Bounds on the lowest ²Σu⁺ and ⁴Σu⁺ levels of three electrons on three charges 5/4 (line, R = 2.5 bohr)

Three electrons move in the continuum around fixed point charges: X(1), X(2) and X(3) lie on a line in that order, with spacing R, where R = 2.5. In atomic units Ĥ = h₁ + h₂ + h₃ + 1/r₁₂ + 1/r₁₃ + 1/r₂₃, with h = −∇²/2 − (5/4)/r_X(1) − (5/4)/r_X(2) − (5/4)/r_X(3). Energies omit the Coulomb energy among the centres, 2·(25/16)/2.5 + (25/16)/5 = 1.5625. The point group is D∞h, of whose rotations about the z axis only multiples of 45° are used to sort the states. In each of the sectors ²Σu⁺ (transforming like z) and ⁴Σu⁺, the levels are E₀ ≤ E₁ ≤ …, with each multiplet counted once. Enclose E₀.

Bounds are rounded outwards (lower ones and ρ down, upper ones up). Percentage gaps come from the printed numbers.

The simplest bound unites the centres. With the hydrogen-like g_A = −∇²/2 − 3.75/r_A, h = (1/3)g_X(1) + (1/3)g_X(2) + (1/3)g_X(3), so dropping the repulsion and filling each g's shells gives at least −15.8203125 for doublets (1s² 2s) and −10.546875 for quartets (1s 2s 2p). The states of h below −0.321 are counted by the eigenvalues above 1 of its Birman–Schwinger kernel. Expanding that in 1518 Sturmians, with a bound on the rest, shows that eigenvalue number 32 is at most 0.985, so there are only 31: 6×σg + 5×σu + 4×πu + 2×πg + 2×δg + δu + φu. Gaussian orbitals |i⟩ approximate those, and 2×πu + 3×σg + πg + 2×σu + δg more allow for correlation. Bounds on their residuals prove h ≥ Σ eᵢ|i⟩⟨i| − 0.321(1 − P), where P projects on all 44. These are the main ones used below, with their radius about the centre of charge, their mean inverse distance from each kind of centre (which shows where they sit) and their e:

orbital | √⟨r²⟩ | ⟨1/r_X(1)⟩ | ⟨1/r_X(2)⟩ | e
1σg | 1.59 | 0.48 | 1.11 | −1.8265
1σu | 2.61 | 0.75 | 0.44 | −1.5379
2σg | 2.60 | 0.71 | 0.68 | −1.3550
1πu | 2.70 | 0.33 | 0.47 | −0.9454
3σg | 3.6 | 0.30 | 0.40 | −0.7625
1πg | 3.6 | 0.34 | 0.33 | −0.7177
2σu | 4.0 | 0.36 | 0.39 | −0.6782
1δg | 4.1 | 0.24 | 0.29 | −0.5807
4σg | 5.2 | 0.28 | 0.30 | −0.5740

Without repulsion a configuration has its bare energy, the sum of its e. Bazley's projection restores part of the repulsion: by Cauchy–Schwarz, 1/r₁₂ is at least the operator that is (Q r₁₂ Q)⁻¹ on a set Q of orbital pairs and 0 elsewhere. One use of it is to split Ĥ into pairs, as half the sum of hᵢ + hⱼ + 2/rᵢⱼ. Each term is then above −2.768 (³Σu⁺) as a triplet and −2.792 (¹Σg⁺) as a singlet. That gives (3/4)(−2.768 − 2.792) ≥ −4.170 for doublets, which have on average 3/2 pairs of each kind, and (3/2)(−2.768) ≥ −4.152 for quartets, whose three pairs are all triplets. With the three projected repulsions kept together, a state with an electron outside P is only known to lie above the other two electrons' bound plus that electron's −0.321. That is a ceiling on the bounds, at −3.134 − 0.321 = −3.455 for doublets and −3.045 − 0.321 = −3.366 for quartets. With all pairs in Q, the sectors with the lowest bounds are:

sector | lowest configuration | bare | configurations | E₀ ≥
²Σu⁺ | (1σg)² 1σu | −1.8265 − 1.8265 − 1.5379 = −5.1909 | 1633 | −3.972
²Σg⁺ | (1σg)² 2σg | −1.8265 − 1.8265 − 1.3550 = −5.0080 | 1695 | −3.848
²Πu | (1σg)² 1πu | −1.8265 − 1.8265 − 0.9454 = −4.5984 | 2431 | ceiling
²Πg | (1σg)² 1πg | −1.8265 − 1.8265 − 0.7177 = −4.3707 | 2310 | ceiling
²Δg | (1σg)² 1δg | −1.8265 − 1.8265 − 0.5807 = −4.2337 | 1811 | ceiling
⁴Σu⁺ | 1σg 1σu 2σg | −1.8265 − 1.5379 − 1.3550 = −4.7194 | 710 | −3.758
⁴Πg | 1σg 1σu 1πu | −1.8265 − 1.5379 − 0.9454 = −4.3098 | 1116 | −3.375
⁴Πu | 1σg 2σg 1πu | −1.8265 − 1.3550 − 0.9454 = −4.1269 | 1129 | ceiling
⁴Σg⁺ | 1σg 1σu 2σu | −1.8265 − 1.5379 − 0.6782 = −4.0426 | 702 | ceiling
⁴Δu | 1σg 1σu 1δg | −1.8265 − 1.5379 − 0.5807 = −3.9451 | 802 | ceiling

The next bare energies in ²Σu⁺ are 1σg 1σu 2σg at −4.7194, (1σg)² 2σu at −4.3312 and 1σu (2σg)² at −4.2479. The next bare energies in ⁴Σu⁺ are 1σg 1σu 3σg at −4.1269, 1σg 1σu 4σg at −3.9384 and 1σg 2σg 2σu at −3.8597. With Q limited to pairs of the lowest orbitals (46 s in all), the ceiling and the first two levels' bounds are:

orbitals | ²Σu⁺ ceiling | E₀ ≥ | E₁ ≥ | ⁴Σu⁺ ceiling | E₀ ≥ | E₁ ≥
2 | −3.503 | −4.418 | −4.288 | −3.503 | −4.418 | −3.860
3 | −3.475 | −4.020 | −3.833 | −3.376 | −3.817 | −3.809
5 | −3.473 | −4.017 | −3.830 | −3.376 | −3.817 | −3.809
8 | −3.469 | −4.012 | −3.826 | −3.375 | −3.808 | −3.628
12 | −3.468 | −4.002 | −3.624 | −3.371 | −3.787 | −3.624
18 | −3.465 | −3.998 | −3.529 | −3.370 | −3.783 | −3.388
31 | −3.465 | −3.994 | −3.493 | −3.369 | −3.777 | ceiling
37 | −3.460 | −3.986 | −3.485 | −3.369 | −3.773 | ceiling
44 | −3.455 | −3.972 | ceiling | −3.366 | −3.758 | ceiling

For a normalized ψ of K symmetrized correlated Gaussians, λ = ⟨Ĥ⟩ is an upper bound and r = (Ĥ − λ)ψ is the residual. If λ < ρ ≤ E₁, then (Ĥ − E₀)(Ĥ − ρ) ≥ 0, which gives Temple's E₀ ≥ λ − ‖r‖²/(ρ − λ). Even with half its kinetic energy, h is certified to stay above −2.8. So with T the electrons' kinetic energy and any s > 0, Ĥ + c ≥ (T + s)/2 for c = 8.4 + s/2. Dividing the product by Ĥ + c discounts the residual's short wavelengths, and gives the weighted bound E₀ ≥ λ − μ(ρ + c)/(ρ − λ) for a certified μ ≥ 2⟨r|(T + s)⁻¹|r⟩. Both norms are rounded up far enough to cover the rounding of λ.

²Σu⁺ has ρ = −3.455, s = 2 and c = 9.4:

K | λ | ‖r‖² | μ | Temple's bound | weighted bound | seconds
2 | −3.744 | 2.10 | 0.285 | −11.02 | −9.607 | 0.2
4 | −3.856 | 1.88 | 0.140 | −8.55 | −5.932 | 0.4
8 | −3.910 | 1.45 | 0.0669 | −7.10 | −4.785 | 0.9
16 | −3.936 | 1.02 | 0.0272 | −6.06 | −4.273 | 2.1
32 | −3.947 | 0.650 | 0.00974 | −5.27 | −4.065 | 6.4
64 | −3.9511 | 0.378 | 0.00261 | −4.714 | −3.9824 | 21
128 | −3.95212 | 0.192 | 0.000540 | −4.339 | −3.95858 | 82

In the last row ρ − λ = 0.49712, so the weighted bound subtracts 0.000540·5.945/0.49712 ≤ 0.00646.

⁴Σu⁺ has ρ = −3.366, s = 2 and c = 9.4:

K | λ | ‖r‖² | μ | Temple's bound | weighted bound | seconds
2 | −3.592 | 2.29 | 0.213 | −13.8 | −9.279 | 0.2
4 | −3.700 | 1.74 | 0.0724 | −8.91 | −5.008 | 0.4
8 | −3.730 | 1.22 | 0.0269 | −7.09 | −4.176 | 0.9
16 | −3.741 | 0.790 | 0.00939 | −5.85 | −3.893 | 2.5
32 | −3.7453 | 0.464 | 0.00256 | −4.97 | −3.7861 | 7.0
64 | −3.74641 | 0.246 | 0.000539 | −4.394 | −3.75496 | 24
128 | −3.74661 | 0.103 | 0.000117 | −4.018 | −3.74847 | 84

In the last row ρ − λ = 0.38061, so the weighted bound subtracts 0.000117·6.034/0.38061 ≤ 0.00186.

Here are the lower bounds together. In brackets is each one's gap to the best upper bound, relative to the ionization energy (the ion's ground energy, from a separate trial function, less this level's upper bound: −3.123 + 3.952 = 0.829 for ²Σu⁺) and the mean electron repulsion (0.934 for ⁴Σu⁺).

method | ²Σu⁺ | ⁴Σu⁺
united centres | −15.821 (1432%) | −10.547 (728%)
bare | −5.1909 (149%) | −4.7194 (104%)
pairs | −4.170 (26%) | −4.152 (43%)
Bazley, 44 orbitals | −3.972 (2.4%) | −3.758 (1.2%)
Temple | −4.339 (47%) | −4.018 (29%)
weighted | −3.95858 (0.78%) | −3.74847 (0.20%)
E₀ ∈ | [−3.95858, −3.95212] | [−3.74847, −3.74661]

⁴Σu⁺ − ²Σu⁺ is in [0.20365, 0.21197], and the first row whose bound on ⁴Σu⁺ proves that order is "Bazley, 44 orbitals". Adding 1.5625 for the centres puts ²Σu⁺ below −2.389, at least 0.045 below separated centres with one 1s electron on a charge 5/4, one 1s electron on another charge 5/4 and one 1s electron on another charge 5/4 (−25/32 − 25/32 − 25/32 = −2.34375), which is not the only way to break up. Adding 1.5625 for the centres puts ⁴Σu⁺ above −2.186, at least 0.157 above separated centres with one 1s electron on a charge 5/4, one 1s electron on another charge 5/4 and one 1s electron on another charge 5/4. The lowest doublet is ²Σu⁺, as the same methods give ²Σg⁺ ≥ −3.848 and at least −3.455 in every other sector. The lowest quartet is ⁴Σu⁺, as the same methods give ⁴Πg ≥ −3.375 and at least −3.366 in every other sector. The last trial functions have these means, which are not bounds (Σ runs over the electrons or their pairs, and equivalent centres are averaged):

state | kinetic energy | r₁₂ | Σ1/rᵢⱼ | Σ1/r_X(1) | Σ1/r_X(2)
²Σu⁺ | 2.129 | 3.52 | 1.063 | 1.822 | 2.071
⁴Σu⁺ | 2.680 | 3.80 | 0.934 | 1.888 | 2.113